Deep tunnelling of CD₃ in fluoroacetone

The CD₃ group of fluoroacetone (SMILES CC(=O)CF), with the dihedral O–C–C–F near 180°, turns about its C–C bond. In cm⁻¹, on 2π-periodic functions,

H = −2.74 d²/dφ² + V, V = 513(1 − cos 3φ)/2 + (1 − cos 6φ)/2.

V was fitted to MP2/def2-TZVP energies along a relaxed scan, and F = 2.74 comes from the reduced moment of inertia; the rounded numbers define H.

The ground state, of energy E₀, has period 2π/3. The lowest level whose state gains a phase exp(2πi/3) over that angle lies higher by δ. Bound δ without subtracting two energies. All claims are about this model, not about experiment.

Bounds on E₀, δ and the integrals M and R are rounded outwards (lower ones down, upper ones up), but the tabulated q± and ψ± to the nearest. Ratios, percentages and bounds on δ come from the printed numbers.

Put θ = 3φ, let ψ be the ground state, and write M = ∫ψ² dθ and R = ∫ψ⁻² dθ over one period. Write the other state as fψ, with f(θ + 2π) = exp(2πi/3)f(θ). Then δ = min 24.66∫ψ²|f′|²/∫ψ²|f|². Over any period f changes by √3|f|, so by Cauchy–Schwarz 3|f|² ≤ R∫ψ²|f′|², and δ ≥ 73.98/(MR). Since 4·1 < 513, V rises all the way from θ = 0 to π, and ψ falls. Now try f = 1 + (exp(2πi/3) − 1)t, with t(θ) = R⁻¹∫₀^θ ψ⁻². It has |f|² = 1 − 3t(1 − t), and ψ²t ≤ θ/R up to π, so ∫ψ²|f|² ≥ M − 3π²/R and δ ≤ 73.98/(MR − 3π²).

A rough E₀ is enough. With c = cos θ, exp(2.16c) has local energy 142.4463 − 203.2344c + 114.0537c² ≥ 51.9, which is Barta's lower bound. The state cos^8(θ/2) has ⟨c⟩ = 8/9 and energy 24.66·8²/60 + 513/18 + 17/(9·10) ≈ 26.30 + 28.50 + 0.19. So 51.9 ≤ E₀ ≤ 55.

Start at the barrier top with ψ = 1, ψ′ = 0, and follow ψ″ = qψ, q = (V − E₀)/24.66, into the well. By Sturm's comparison a larger q makes ψ larger. On 6 steps of 30°, use q₊ = (max V − 51.9)/24.66 or q₋ = (min V − 55)/24.66, with values of ψ± at each step's end:

θ | V | q₋ | q₊ | ψ₋ | ψ₊
180° to 150° | 513.0 to 478.9 | 17.19 | 18.70 | 4.44 | 4.86
150° to 120° | 478.9 to 385.5 | 13.40 | 17.31 | 31.7 | 43.3
120° to 90° | 385.5 to 257.5 | 8.212 | 13.53 | 161 | 316
90° to 60° | 257.5 to 129.0 | 3.001 | 8.337 | 512 | 1620
60° to 30° | 129.0 to 34.6 | −0.8267 | 3.127 | 940 | 5230
30° to 0° | 34.6 to 0.0 | −2.230 | −0.7010 | held | 9790

The first entries are cosh(4.146π/6) and cosh(4.324π/6). ψ₋ is held constant from the step on which it would turn down, since the true ψ keeps rising. Integrating exactly, M ≤ 2∫ψ₊² ≤ 7.56×10⁷ and R ≤ 2∫ψ₋⁻² ≤ 0.484, which already proves δ ≥ 2.02×10⁻⁶ cm⁻¹. The table refines the steps, and its starred rows use 54.834 ≤ E₀ ≤ 54.836, from 11 plane waves and a Schur complement.

steps | M | R | δ | upper/lower | time
6 | [1630000, 7.56×10⁷] | [0.462, 0.484] | [2.02×10⁻⁶, 9.83×10⁻⁵] | 49 | <1 ms
20 | [7010000, 2.37×10⁷] | [0.4634, 0.4679] | [6.67×10⁻⁶, 2.28×10⁻⁵] | 3.4 | 1 ms
100 | [1.10×10⁷, 1.55×10⁷] | [0.4640, 0.4662] | [1.02×10⁻⁵, 1.45×10⁻⁵] | 1.42 | 7 ms
500 | [1.20×10⁷, 1.42×10⁷] | [0.4642, 0.4660] | [1.11×10⁻⁵, 1.33×10⁻⁵] | 1.20 | 20 ms
2500 | [1.22×10⁷, 1.40×10⁷] | [0.4642, 0.4659] | [1.13×10⁻⁵, 1.31×10⁻⁵] | 1.16 | 200 ms
2500* | [1.231×10⁷, 1.243×10⁷] | [0.465771, 0.465792] | [1.277×10⁻⁵, 1.291×10⁻⁵] | 1.011 | 200 ms
20000* | [1.2359×10⁷, 1.2374×10⁷] | [0.4657794, 0.4657830] | [1.2835×10⁻⁵, 1.2852×10⁻⁵] | 1.0013 | 1.2 s

At 2500 steps the rough E₀ accounts for 93% of ln(upper/lower). In the end E₀ is known to 0.002 cm⁻¹ and δ to 1.7×10⁻⁸, or 0.13% of itself; subtraction would need both levels to 10 digits (uncertified, it gives 1.2844×10⁻⁵). Half a tunnelling period of the CD₃ group in fluoroacetone is about 1.3×10⁻⁶ s. Mathieu's deep-well formula 147.96·√(2/π)·s^(3/4)·exp(−4√s), with s = 513/24.66 ≈ 20.8029 and the term 1(1 − cos 6φ)/2 ignored, gives 1.37×10⁻⁵, or 1.07 times the lower bound.

Gaps and ratios use the printed bounds unless stated. Intermediate decimals and uncertified values are each rounded from full precision. The final bounds are the row with 20000 steps, and the worked staircase is the first row.